Building Bazley's bound for ¹A₁, ³A₁ and ³B₂ in HeH₄⁴⁺ (centred square, R = 2 bohr)

Two electrons move in the continuum around fixed nuclei: He, H(2), H(3) and H(4) go round a square, at a distance R from H(1) at its centre, where R = 2. In atomic units Ĥ = h₁ + h₂ + 1/r₁₂, with h = −∇²/2 − 1/r_H(1) − 2/r_He − 1/r_H(2) − 1/r_H(3) − 1/r_H(4). Energies omit the nuclear repulsion, 3·1/2 + 2/2 + 2·1/2.8284 + 2·2/2.8284 + 1/4 + 2/4 ≈ 5.371. The point group is C2v, with H(1) at (0, 0, −0.33), He at (0, 0, 1.67), H(2) at (0, 2.00, −0.33) and H(3) at (0, 0, −2.33) and the others placed by symmetry. In each of the sectors ¹A₁ (totally symmetric), ³A₁ and ³B₂ (transforming like y), the levels are E₀ ≤ E₁ ≤ …, with each multiplet counted once. Which configurations carry the lower bound on E₀?

Bounds are rounded outwards (lower ones down, upper ones up). Gaps and percentages come from the printed numbers.

The states of h below −0.84 are counted by the eigenvalues above 1 of its Birman–Schwinger kernel. Expanding that in 1925 Sturmians, with a bound on the rest, shows that eigenvalue number 28 is at most 0.986, so there are only 27: 12×a₁ + 6×b₂ + 6×b₁ + 3×a₂. Gaussian orbitals |i⟩ approximate those, and 3×b₂ + 4×a₁ + b₁ + a₂ more, marked °, allow for correlation. Bounds on their residuals prove h ≥ Σ eᵢ|i⟩⟨i| − 0.84(1 − P), where P projects on all 36. These are the main ones used below, with their radius about the centre of charge, their mean inverse distance from each kind of centre (which shows where they sit) and their e:

orbital | √⟨r²⟩ | ⟨1/r_H(1)⟩ | ⟨1/r_He⟩ | ⟨1/r_H(2)⟩ | ⟨1/r_H(3)⟩ | e
1a₁ | 1.72 | 0.59 | 1.86 | 0.38 | 0.27 | −3.514
2a₁ | 1.53 | 1.10 | 0.65 | 0.51 | 0.52 | −2.815
1b₂ | 2.07 | 0.57 | 0.42 | 0.70 | 0.37 | −2.318
3a₁ | 2.35 | 0.57 | 0.41 | 0.40 | 1.03 | −2.065
4a₁ | 2.4 | 0.68 | 0.39 | 0.68 | 0.35 | −1.921
2b₂ | 2.5 | 0.44 | 0.56 | 0.42 | 0.32 | −1.659
5a₁ | 3.0 | 0.37 | 0.56 | 0.36 | 0.26 | −1.498
6a₁ | 2.9 | 0.53 | 0.53 | 0.34 | 0.43 | −1.423
7a₁ | 3.0 | 0.40 | 0.39 | 0.35 | 0.45 | −1.315
3b₂ | 3.4 | 0.42 | 0.33 | 0.41 | 0.29 | −1.267
11a₁ | 5.0 | 0.25 | 0.29 | 0.25 | 0.21 | −0.893
7b₂° | 2.9 | 0.63 | 0.44 | 0.61 | 0.32 | −0.763
16a₁° | 3.6 | 0.40 | 1.09 | 0.37 | 0.31 | −0.331

Without repulsion a configuration has its bare energy, the sum of its e. A state with an electron outside P is only known to lie above −3.514 − 0.84 = −4.354, a ceiling on every bound from these orbitals. Bazley's projection restores part of the repulsion: by Cauchy–Schwarz, 1/r₁₂ is at least the operator that is (Q r₁₂ Q)⁻¹ on a set Q of configurations and 0 elsewhere, so that replacement lowers every level. A bound is set either by an eigenvalue of the matrix inside Q or by something left outside. Q starts from the lowest configuration. Each later step adds the lowest one outside if that holds the bound down, and otherwise the one that gains most at that step. The first few give a certificate: with their bare energies D on a diagonal and a rounded matrix M ≥ Q r₁₂ Q, completing squares in D + M⁻¹ − x leaves as many negative ones as there are eigenvalues below x. That is done with the exact M⁻¹ and shown rounded, without terms under 0.0005, and rounding M and x can leave it a little below the table's row for the same configurations. The conclusions use each table's last row, and not these short certificates.

¹A₁ has 16·17/2 (a₁⊗a₁) + 9·10/2 (b₂⊗b₂) + 7·8/2 (b₁⊗b₁) + 4·5/2 (a₂⊗a₂) = 219 configurations. From above, 256 correlated Gaussians give −6.1194, which leaves 0.9086 to recover from bare (1a₁)².

added to Q | its bare energy | bound set by | E₀ ≥ | recovered
(1a₁)² | −3.514 − 3.514 = −7.028 | 1a₁ 2a₁ | −6.329 | 76.9%
1a₁ 2a₁ | −3.514 − 2.815 = −6.329 | Q's matrix | −6.224 | 88.5%
1a₁ 5a₁ | −3.514 − 1.498 = −5.012 | Q's matrix | −6.215 | 89.5%
(2a₁)² | −2.815 − 2.815 = −5.630 | Q's matrix | −6.209 | 90.1%
1a₁ 16a₁° | −3.514 − 0.331 = −3.845 | Q's matrix | −6.204 | 90.7%
1a₁ 4a₁ | −3.514 − 1.921 = −5.435 | Q's matrix | −6.201 | 91.0%
1a₁ 11a₁ | −3.514 − 0.893 = −4.407 | Q's matrix | −6.197 | 91.5%
all 219 |  | Q's matrix | −6.163 | 95.2%

For the first three, with x = −6.216:

rows of M | rows of M⁻¹, to four decimals | diagonal of D + M⁻¹ − x
1.223  −0.388  −0.240 | 0.8868  0.1661  0.0839 | 0.0748
−0.388  2.109  −0.075 | 0.1661  0.5058  0.0290 | 0.3928
−0.240  −0.075  2.686 | 0.0839  0.0290  0.3806 | 1.5846

The quadratic form is about 1.585(v₃ + 0.053v₁ + 0.018v₂)² + 0.392(v₂ + 0.420v₁)² + 0.0013v₁². Outside Q nothing is below (2a₁)² at −5.630, so E₀ ≥ −6.216, against the table's −6.215.

³A₁ has 16·15/2 (a₁⊗a₁) + 9·8/2 (b₂⊗b₂) + 7·6/2 (b₁⊗b₁) + 4·3/2 (a₂⊗a₂) = 183 configurations. From above, 256 correlated Gaussians give −5.8829, which leaves 0.4461 to recover from bare 1a₁ 2a₁.

added to Q | its bare energy | bound set by | E₀ ≥ | recovered
1a₁ 2a₁ | −3.514 − 2.815 = −6.329 | Q's matrix | −5.923 | 91.0%
1a₁ 3a₁ | −3.514 − 2.065 = −5.579 | Q's matrix | −5.916 | 92.6%
2a₁ 6a₁ | −2.815 − 1.423 = −4.238 | Q's matrix | −5.913 | 93.3%
1a₁ 4a₁ | −3.514 − 1.921 = −5.435 | Q's matrix | −5.910 | 93.9%
2a₁ 3a₁ | −2.815 − 2.065 = −4.880 | Q's matrix | −5.907 | 94.6%
2a₁ 4a₁ | −2.815 − 1.921 = −4.736 | Q's matrix | −5.906 | 94.8%
1a₁ 7a₁ | −3.514 − 1.315 = −4.829 | Q's matrix | −5.905 | 95.0%
all 183 |  | Q's matrix | −5.894 | 97.5%

For the first three, with x = −5.915:

rows of M | rows of M⁻¹, to four decimals | diagonal of D + M⁻¹ − x
2.47  −0.49  −0.26 | 0.4213  0.0628  0.0378 | 0.0073
−0.49  3.37  −0.14 | 0.0628  0.3067  0.0189 | 0.6427
−0.26  −0.14  3.13 | 0.0378  0.0189  0.3235 | 2.0005

The quadratic form is about 2.000(v₃ + 0.019v₁ + 0.009v₂)² + 0.642(v₂ + 0.097v₁)² + 0.0005v₁². Outside Q nothing is below 1a₁ 4a₁ at −5.435, so E₀ ≥ −5.915, against the table's −5.913.

³B₂ has 16·9 (a₁⊗b₂) + 7·4 (b₁⊗a₂) = 172 configurations. From above, 256 correlated Gaussians give −5.4221, which leaves 0.4099 to recover from bare 1a₁ 1b₂.

added to Q | its bare energy | bound set by | E₀ ≥ | recovered
1a₁ 1b₂ | −3.514 − 2.318 = −5.832 | Q's matrix | −5.458 | 91.2%
1a₁ 2b₂ | −3.514 − 1.659 = −5.173 | Q's matrix | −5.453 | 92.5%
1a₁ 3b₂ | −3.514 − 1.267 = −4.781 | Q's matrix | −5.450 | 93.2%
1b₂ 4a₁ | −2.318 − 1.921 = −4.239 | Q's matrix | −5.447 | 93.9%
2a₁ 2b₂ | −2.815 − 1.659 = −4.474 | Q's matrix | −5.444 | 94.7%
1a₁ 7b₂° | −3.514 − 0.763 = −4.277 | Q's matrix | −5.443 | 94.9%
4a₁ 3b₂ | −1.921 − 1.267 = −3.188 | Q's matrix | −5.442 | 95.1%
all 172 |  | Q's matrix | −5.434 | 97.1%

For the first three, with x = −5.452:

rows of M | rows of M⁻¹, to four decimals | diagonal of D + M⁻¹ − x
2.68  −0.43  −0.37 | 0.3894  0.0655  0.0414 | 0.0094
−0.43  2.58  −0.04 | 0.0655  0.3987  0.0114 | 0.6777
−0.37  −0.04  3.54 | 0.0414  0.0114  0.2869 | 0.9579

The quadratic form is about 0.958(v₃ + 0.043v₁ + 0.012v₂)² + 0.678(v₂ + 0.096v₁)² + 0.0013v₁². Outside Q nothing is below 2a₁ 1b₂ at −5.133, so E₀ ≥ −5.452, against the table's −5.450.

Taking out of the full Q every configuration with an orbital of one symmetry lowers the bounds by:

orbitals | ¹A₁ | ³A₁ | ³B₂
a₁ | 0.865 (to bare (1a₁)²) | 0.435 (to bare 1a₁ 2a₁) | 0.398 (to bare 1a₁ 1b₂)
b₂ | 0.007 | 0.002 | 0.398 (to bare 1a₁ 1b₂)
b₁ | 0.004 | 0.001 | under 0.001
a₂ | under 0.001 | under 0.001 | under 0.001

The full bounds took 44 s. In the vector that attains each (uncertified), the slack comes from the projected repulsion and from replacing h by e. Those two parts reach from the unrounded bound up to that vector's own true energy, and so need not add up to the gap to the Gaussians' upper bound. That gap is also given relative to the ionization energy (the ion's ground energy, from a separate trial function, less this level's upper bound: −3.511 + 6.119 = 2.608 for ¹A₁, −3.511 + 5.882 = 2.371 for ³A₁, −3.511 + 5.422 = 1.911 for ³B₂).

sector | leading weights | true − projected repulsion | ⟨h₁ + h₂⟩ − bare | gap
¹A₁ | (1a₁)² 0.797, 1a₁ 2a₁ 0.184, (2a₁)² 0.0074 | 0.7509 − 0.7020 = 0.0489 | 0.0070 | 0.0436 (1.7%)
³A₁ | 1a₁ 2a₁ 0.981, 1a₁ 3a₁ 0.012, 1a₁ 4a₁ 0.0031 | 0.4220 − 0.4175 = 0.0045 | 0.0071 | 0.0111 (0.47%)
³B₂ | 1a₁ 1b₂ 0.983, 1a₁ 2b₂ 0.010, 1a₁ 3b₂ 0.0025 | 0.3883 − 0.3843 = 0.0040 | 0.0077 | 0.0119 (0.62%)